Cluster expansion of a lattice gas on the triangular lattice: how to share the energy among clusters

The infinite triangular lattice consists of the integer points (x, y), with metric R² = x² + xy + y². Each site has an occupation n = 0 or 1, and H = Σ V nᵢnⱼ + Σ W nᵢnⱼnₖ + Σ Y nᵢnⱼnₖnₗ − Σ μ nᵢ, counting each pair once, with couplings labelled by symmetry class. W acts on every image of the equilateral triangle (0,0), (1,0), (0,1) (2 per site). Y acts on every image of the rhombus (0,0), (1,0), (0,1), (1,1) (3 per site).

class | R² | example | pairs per site
1 | 1 | (0,0) to (1,0) | 3
3 | 4 | (0,0) to (2,0) | 3

Bound the ground-state energy per site, E₀, for (V₁, V₃, W, Y, μ) = (4, 4, −2, −1, 18), (10, 1, −3, 2, 58) and (3, −1, 1, 1, 5).

Lower bounds given as decimals are rounded down. Gaps come from the printed bounds.

With spatial averages θ = ⟨n⟩, P = ⟨nᵢnⱼ⟩, T = ⟨nᵢnⱼnₖ⟩ and U = ⟨nᵢnⱼnₖnₗ⟩, the energy per site is E = 3V₁P₁ + 3V₃P₃ + 2WT + 3YU − μθ. If a cluster's energy ε averages to E over its symmetry images, then E₀ ≥ min ε. Equal shares divide each coefficient by the number of such terms in the cluster. Optimized shares, from a linear program, move weight between terms that are congruent under the lattice's symmetries. Consistent marginals also allow differences of congruent products that are not in H, which average to zero too. Every bound is checked exactly on all states. The clusters need not be nested, and a site's letter also stands for its value.

sites | cluster | terms in θ, P₁, P₃, T, U | states up to symmetry
7 | a (1,0), b (2,0), c (0,1), d (1,1), e (2,1), f (0,2), g (1,2) | 7, 12, 3, 6, 6 | 26
8 | a (1,−1), b (0,0), c (1,0), d (2,0), e (−1,1), f (0,1), g (1,1), k (0,2) | 8, 13, 6, 6, 5 | 84
10 | a (1,−1), b (2,−1), c (0,0), d (1,0), e (2,0), f (0,1), g (1,1), k (2,1), l (0,2), m (1,2) | 10, 19, 8, 10, 11 | 312
13 | a (2,−1), b (0,0), c (1,0), d (2,0), e (3,0), f (0,1), g (1,1), k (2,1), l (−1,2), m (0,2), o (1,2), p (2,2), r (0,3) | 13, 24, 15, 12, 12 | 828

The 7-site cluster can be checked by hand. The table below lists its states up to symmetry, with their sums of the terms in θ, P₁, P₃, T, U, and their energies.
For (4, 4, −2, −1, 18), equal shares for (θ, P₁, P₃, T, U) are (−18/7, 1, 4, −2/3, −1/2), which gives ε₁ ≥ −54/7. Adding (115/336)(a + b + c + e + f + g) − (115/56)d − (35/24)(ab + ac + be + cf + eg + fg) + (35/24)(ad + bd + cd + de + df + dg) + (11/12)(abc + abe + acf + beg + cfg + efg) − (11/12)(ade + adf + bcd + bdg + cdg + def), which averages to 0, gives ε₁′ ≥ −107/16.
For (10, 1, −3, 2, 58), equal shares are (−58/7, 5/2, 1, −1, 1), which gives ε₂ ≥ −222/7. Adding (37/56)(ab + ac + be + cf + eg + fg) − (37/56)(ad + bd + cd + de + df + dg), which averages to 0, gives ε₂′ ≥ −111/4.
For (3, −1, 1, 1, 5), equal shares are (−5/7, 3/4, −1, 1/3, 1/2), which gives ε₃ ≥ −47/14. Adding (3/7)(ab + ac + be + cf + eg + fg) − (3/7)(ad + bd + cd + de + df + dg), which averages to 0, gives ε₃′ ≥ −5/2.

abcdefg | sums of its terms | 42ε₁ | 48ε₁′ | 14ε₂ | 56ε₂′ | 84ε₃ | 84ε₃′
0000000 | 0, 0, 0, 0, 0 | 0 | 0 | 0 | 0 | 0 | 0
0000001 | 1, 0, 0, 0, 0 | −108 | −107 | −116 | −464 | −60 | −60
0000011 | 2, 1, 0, 0, 0 | −174 | −236 | −197 | −751 | −57 | −21
0000110 | 2, 0, 0, 0, 0 | −216 | −214 | −232 | −928 | −120 | −120
0000111 | 3, 2, 0, 0, 0 | −240 | −321 | −278 | −1038 | −54 | 18
0001000 | 1, 0, 0, 0, 0 | −108 | −222 | −116 | −464 | −60 | −60
0001001 | 2, 1, 0, 0, 0 | −174 | −211 | −197 | −825 | −57 | −93
0001011 | 3, 3, 0, 1, 0 | −226 | −254 | −257 | −1065 | 37 | 1
0001110 | 3, 2, 0, 0, 0 | −240 | −244 | −278 | −1186 | −54 | −126
0001111 | 4, 5, 0, 2, 1 | −299 | −321 | −303 | −1249 | 173 | 137
0010100 | 2, 0, 1, 0, 0 | −48 | −22 | −218 | −872 | −204 | −204
0010101 | 3, 1, 1, 0, 0 | −114 | −151 | −299 | −1159 | −201 | −165
0010111 | 4, 3, 1, 0, 0 | −138 | −214 | −345 | −1269 | −135 | −27
0011100 | 3, 2, 1, 0, 0 | −72 | −8 | −264 | −1130 | −138 | −210
0011101 | 4, 4, 1, 1, 0 | −124 | −95 | −324 | −1370 | −44 | −116
0011111 | 5, 7, 1, 3, 2 | −204 | −196 | −335 | −1377 | 225 | 189
0110001 | 3, 0, 0, 0, 0 | −324 | −321 | −348 | −1392 | −180 | −180
0110011 | 4, 2, 1, 0, 0 | −180 | −236 | −380 | −1446 | −198 | −126
0110110 | 4, 2, 2, 0, 0 | −12 | −88 | −366 | −1390 | −282 | −210
0110111 | 5, 4, 2, 0, 0 | −36 | −107 | −412 | −1500 | −216 | −72
0111001 | 4, 3, 0, 0, 0 | −306 | −321 | −359 | −1547 | −51 | −159
0111011 | 5, 6, 1, 2, 1 | −197 | −206 | −370 | −1554 | 92 | 20
0111110 | 5, 6, 2, 2, 0 | −8 | 10 | −370 | −1554 | −34 | −106
0111111 | 6, 9, 2, 4, 3 | −109 | −115 | −367 | −1505 | 277 | 241
1110111 | 6, 6, 3, 0, 0 | 108 | 66 | −444 | −1554 | −234 | −18
1111111 | 7, 12, 3, 6, 6 | −42 | −48 | −350 | −1400 | 504 | 504

For (4, 4, −2, −1, 18), take particles only where x − y ≡ 0 mod 3 (3-site √3×√3 cell). Its moments (θ, P₁, P₃, T, U) are (1/3, 0, 0, 0, 0), so E₀ ≤ −6. The table gives a lowest state of each cluster under equal shares, and its lower bounds. Gaps, in brackets, are relative to the ordering energy (a uniformly random configuration’s energy minus this one’s), −59/16 + 6 = 37/16. An entry “same” repeats the bound to its left.

sites | lowest state | equal | optimized | marginals
7 | 0110001 | −54/7 (74%) | −83/12 (40%) | −107/16 (30%)
8 | 00101001 | −27/4 (32%) | −6 | same
10 | 1000110001 | −36/5 (52%) | −6 | same
13 | 1100101010011 | −126/13 (160%) | −6 | same

So E₀ = −6. On 7 sites equal shares pick 0110001, which, averaged over the cluster's symmetries, gives ⟨d⟩ = 0 but ⟨a⟩ = 1/2, although these are congruent. On 7 sites optimized shares still allow 0000111 (1/4), 0001111 (1/2) and 0110001 (1/4), which give ⟨ade⟩ = 1/12 but ⟨abc⟩ = 1/8.

For (10, 1, −3, 2, 58), take vacancies only at (0,0), with periods (2,0), (0,2) (4-site 2×2 cell). Its moments are (3/4, 1/2, 3/4, 1/4, 0), so E₀ ≤ −111/4. Gaps, in brackets, are relative to the ordering energy, −169/8 + 111/4 = 53/8.

sites | lowest state | equal | optimized | marginals
7 | 1110111 | −222/7 (60%) | −111/4 | same
8 | 11011111 | −1627/52 (53%) | −250/9 (0.42%) | −111/4
10 | 1110110111 | −31.519 (57%) | −111/4 | same
13 | 1101111010111 | −32.166 (67%) | −111/4 | same

So E₀ = −111/4. On 7 sites equal shares pick 1110111, which gives ⟨ad⟩ = 0 but ⟨ab⟩ = 1. On 8 sites optimized shares still allow 01100110 (1/9), 01111101 (4/9) and 11011111 (4/9), which give ⟨bcg⟩ = 1/3 but ⟨acd⟩ = 4/9.

For (3, −1, 1, 1, 5), take particles only where y ≡ 0 mod 2 (2-site cell). Its moments are (1/2, 1/6, 1/2, 0, 0), so E₀ ≤ −5/2. Gaps, in brackets, are relative to the ordering energy, −9/16 + 5/2 = 31/16. Consistent marginals gain nothing over optimized shares on these clusters.

sites | lowest state | equal | optimized
7 | 0110110 | −47/14 (44%) | −5/2
8 | 11011011 | −207/52 (76%) | −5/2
10 | 0110110110 | −255/76 (44%) | −5/2
13 | 0111100011110 | −147/52 (17%) | −5/2

So E₀ = −5/2.

The linear programs for the two largest clusters took 0.2 s on 10 sites and 0.4 s on 13 sites.